Ranking 4 shapes of H₈⁷⁺

Shape I: Sites 1–8 are fixed in the xy plane at (0,1), (1,1), (2,0), (2,1), (2,2), (2,3), (3,2) and (4,2), in units of 0.9.
Shape II: Sites 1–8 are fixed in the xy plane at (0,0), (0,1), (1,0), (1,1), (2,1), (2,2), (3,0) and (3,1), in units of 0.9.
Shape III: Sites 1–8 are fixed in the xy plane at (0,2), (1,0), (1,1), (1,2), (2,0), (2,2), (2,3) and (3,2), in units of 0.9.
Shape IV: Sites 1–8 are fixed in the xy plane at (0,0), (1,0), (1,1), (2,1), (2,2), (3,2), (3,3) and (4,3), in units of 0.9.
Each site holds a proton. An electron in ℝ³ has H = −½Δ − Σ Zᵢ/rᵢ in atomic units, Zᵢ being the 8 charges and rᵢ its distances to them. How do I, II, III and IV rank by the ground energy E, and by E + U with the nuclear repulsion U?

Bounds are rounded outwards (lower ones down, upper ones up). Differences and the percentage come from the printed bounds.

First, each one's point group, its repulsion, and the upper bound from an atomic orbital exp(−Zᵢrᵢ) on the best site:
I (C₂h): U = 7/0.9 + 4/√1.62 + 4/1.8 + 7/√4.05 + 2/√6.48 + 1/2.7 + 2/√8.1 + 1/√13.77 is in [18.7492, 18.7493]. Site 4 feels the potential 3/0.9 + 1/1.27 + 2/1.8 + 1/2.01 ≈ 5.73, and gives E ≤ −4.92.
II (Cs): U = 8/0.9 + 6/√1.62 + 3/1.8 + 6/√4.05 + 1/√6.48 + 2/2.7 + 2/√8.1 is in [20.0873, 20.0874]. Site 4 feels the potential 3/0.9 + 2/1.27 + 1/1.8 + 1/2.01 ≈ 5.96, and gives E ≤ −5.06.
III (Cs): U = 7/0.9 + 5/√1.62 + 4/1.8 + 7/√4.05 + 2/√6.48 + 2/2.7 + 1/√8.1 is in [19.2844, 19.2845]. Site 4 is as in I.
IV (C₂h): U = 7/0.9 + 6/√1.62 + 5/√4.05 + 4/√6.48 + 3/√10.53 + 2/√14.58 + 1/4.5 is in [18.2181, 18.2182]. Site 4 feels the potential 2/0.9 + 2/1.27 + 2/2.01 + 1/2.55 ≈ 5.18, and gives E ≤ −4.64.

By Lieb's monotonicity theorem, E can't fall if none of the 28 distances shrinks. No matching of equal nuclei does that for any two of I, II, III and IV.

Write E = −k²/2. Relative to −½Δ + k²/2, each k/rᵢ has the eigenvalue 1/n on the nth shell of Sturmians (hydrogen orbitals with exponent k) about its site. Raising these to 1/(N+1) past shell N can only strengthen the attraction, and dropping them only weaken it, so finite matrices enclose E (Birman–Schwinger). The table has these enclosures, and how many of the 6 pairs they order.
N | I | II | III | IV | by E | by E+U | time
2 | [−7.00, −3.91] | [−7.15, −4.15] | [−7.01, −3.98] | [−6.94, −3.67] | 0 | 0 | 60 ms
4 | [−6.07, −5.56] | [−6.28, −5.85] | [−6.12, −5.72] | [−5.80, −5.04] | 1 | 3 | 0.1 s
6 | [−6.001, −5.933] | [−6.221, −6.162] | [−6.070, −6.017] | [−5.67, −5.51] | 6 | 6 | 0.3 s
9 | [−5.989, −5.975] | [−6.211, −6.198] | [−6.060, −6.048] | [−5.641, −5.617] | 6 | 6 | 2.5 s

With the best bounds above, the differences in E are III − II in [0.138, 0.163], I − III in [0.059, 0.085] and IV − I in [0.334, 0.372]. So II < III < I < IV. The widest enclosure is 4.3% of the least difference between II and IV, 0.557. The differences in E + U are I − IV in [0.159, 0.198], III − I in [0.450, 0.477] and II − III in [0.639, 0.665]. So IV < I < III < II.